Ground-state conditions on ⟨X⟩ for the transverse-field Ising ferromagnet on the bond-decorated Union Jack lattice, J = (−1, −1, −1), h = 1.5

Spins 1/2 with Pauli matrices X, Y, Z sit on the infinite Union Jack lattice with an extra site on every bond. Its 2D cell has eight sites (A, B, C1, C2, D1 to D4), and C1(−1,0) is C1 shifted by (−1,0) cells. Each cell's twelve bonds form three symmetry classes:
class 1, J₁ = −1: A–C1, A–C1(−1,0), A–C2, A–C2(0,1) (making a connected net)
class 2, J₂ = −1: A–D1, A–D2, A–D3, A–D4(−1,−1) (making four-arm stars)
class 3, J₃ = −1: B–D1, B–D2(0,1), B–D3(1,0), B–D4 (making four-arm stars)
H = Σ J ZᵢZⱼ − h Σ Xᵢ counts each bond once, with h = 1.5. Bound x(A), the mean of ⟨X⟩ over the A sites, from both sides, for every periodic state that has the least energy per site, e.

Bounds and ranges are rounded outwards (lower ends down, upper ends up). Widths and percentages come from the printed numbers.

Let z₁, z₂, z₃ be the means of ⟨ZZ⟩ over each class and x(A), x(B), x(C), x(D) those of ⟨X⟩ over each letter's sites. Then e = −0.5 z₁ − 0.5 z₂ − 0.5 z₃ − 0.1875 x(A) − 0.1875 x(B) − 0.375 x(C) − 0.75 x(D). A ground state is stationary, ⟨[H, O]⟩ = 0 for any local O. It is also stable, ⟨P†[H, P]⟩ ≥ 0, as no local operator P can lower its energy (Bratteli–Kishimoto–Robinson). Both conditions are linear in the state, so they survive averaging over symmetries.

Call A site 0 and its neighbours C1, C2, C1(−1,0), C2(0,1), D1, D2, D3, D4(−1,−1) sites 1 to 8. Then
  [H, Z₀]/2i = 1.5 Y₀
  [H, Y₀]/2i = −1.5 Z₀ + X₀Z₁ + X₀Z₂ + X₀Z₃ + X₀Z₄ + X₀Z₅ + X₀Z₆ + X₀Z₇ + X₀Z₈
For P = aZ₀ + ibY₀, stability reads a²(1.5 x(A)) + 2ab(1.5) + b²(1.5 x(A) + 4z₁ + 4z₂) ≥ 0 for all real a and b. So x(A) > 0 and, since |⟨ZZ⟩| ≤ 1, the determinant gives 1.5 x(A)² + 8x(A) ≥ 1.5. That alone proves x(A) ≥ 0.181.
Stationarity of Y₀Z₁, with equivalent strings merged, is
  x(A) + 1.5 ⟨Y₀Y₁⟩ − 1.5 z₁ + 2⟨X₀Z₁Z₂⟩ + ⟨X₀Z₁Z₃⟩ + 2⟨X₀Z₁Z₅⟩ + 2⟨X₀Z₁Z₇⟩ = 0.

Any state bounds e from above. These repeat a unit along the given cell vectors, perhaps with commuting or disjoint gates on top, so that interval arithmetic can evaluate them on the infinite lattice.
optimized unit | repeated by | e ≤
eight unentangled spins | (1,0) (0,1) | −1.9390
eight spins with 12 commuting gates exp(−iθSᶻSᶻ), one a bond, in local axes | (1,0) (0,1) | −1.9452
one 16-site cluster | (1,1) (1,−1) | −1.9444
one 16-site cluster joined by three 4-site gates | (1,1) (1,−1) | −1.9459

The matrix ⟨P†Q⟩ over any list of operators is positive semidefinite in every state. A ground state averaged over symmetries keeps its energy, so entries can be equated under translations and 8 point operations, and many vanish or coincide by spin symmetries and time reversal. Optimizing over the remaining entries, or moments, is a semidefinite program, whose dual certificate is verified in interval arithmetic. Lists are centred on A, B, C1 and D1, with 1 included, and reach is the sum of an operator's sites' distances from the centre, in bonds. This positivity uses X, Y, Z to reach 2 (51+27+51+39); H's own bond strings to reach 3 (16+8+16+12); other Pauli strings on bonds to reach 1 (64+32+16+16). Stability uses X, Y, Z to reach 2 (51+27+51+39); bond strings to reach 1 (72+36+18+18). The equations come from those short products O of two listed operators whose commutator needs no new moment. Each row minimizes and maximizes x(A), and also e where no trial energy is assumed.
row | constraints | moments | equations | x(A) | width, of the possible 2 | e | seconds for x(A)
1 | positivity, and e at most the unentangled state's | 462 | 0 | 0.102 to 0.487 | 19% | ≥ −1.9532 | 0.8
2 | positivity, and e at most the best trial state's | 462 | 0 | 0.160 to 0.436 | 14% | ≥ −1.9532 | 0.7
3 | positivity and stationarity, with no trial state | 462 | 21 | −1.000 to 1.000 | 100% | −1.9521 to 1.9521 | 0.5
4 | row 3, and stability for P on one site | 462 | 21 | 0.231 to 0.794 | 28% | −1.9521 to −1.5312 | 0.7
5 | row 3, and stability for sums of one-site operators | 592 | 73 | 0.233 to 0.733 | 25% | −1.9518 to −1.6143 | 1
6 | row 5, with bond strings in those sums | 1357 | 242 | 0.250 to 0.688 | 22% | −1.9503 to −1.7014 | 6
7 | row 6 without stationarity | 1357 | 0 | 0.248 to 0.726 | 24% | −1.9519 to −1.6850 | 5
8 | row 6, and e at most the best trial state's | 1357 | 242 | 0.250 to 0.311 | 3.1% | ≥ −1.9503 | 8
9 | row 8 with longer lists | 3556 | 242 | 0.251 to 0.282 | 1.6% | ≥ −1.9482 | 75

Row 9 takes H's own bond strings to reach 5 (56+36+30+22); products of spins two steps apart to reach 2 (324+90+135+99) for positivity. The trial energy alone (row 2) leaves a window of 0.276, stability and stationarity alone (row 6) leave 0.438, and together (row 8) they leave 0.061. With no wavefunction at all, the conditions prove e ≤ −1.7014, which is weaker than even the unentangled state.

The rows' certificates aren't printed. Row 9 gives the best lower bound on e, and a trial state the best upper one. So −1.9482 ≤ e ≤ −1.9459, which is 0.0069 to 0.0092 below the unentangled state's −1.9390. Quantum Monte Carlo on 800 sites at temperature 1/10 gives an uncertified −1.9467 ± 0.0005.
The result is 0.251 ≤ x(A) ≤ 0.282, from row 9. The unentangled state has 0.232, which is ruled out, and the best trial state has 0.253. Row 8 also bounds other symmetry-averaged means:
mean | proved range
z₁ | 0.724 to 0.766
z₂ | 0.702 to 0.743
z₃ | 0.646 to 0.692
ZZ on A–B (2 steps apart) | 0.770 to 0.839
ZZ on A–A(1,0) (2 steps apart) | 0.867 to 0.935
ZZ on A–D1(−1,0) (3 steps apart) | 0.676 to 0.740

At other fields, row 6 needs no trial state to give:
h | x(A) | e | width of e's range, relative to its lower end
0.5 | 0.064 to 0.537 | −1.5524 to −0.7756 | 50%
1 | 0.143 to 0.590 | −1.7051 to −1.2383 | 27%
2 | 0.401 to 0.782 | −2.2800 to −2.1701 | 4.8%
2.5 | 0.601 to 0.847 | −2.6825 to −2.6445 | 1.4%
3.5 | 0.895 to 0.918 | −3.6124 to −3.6082 | 0.12%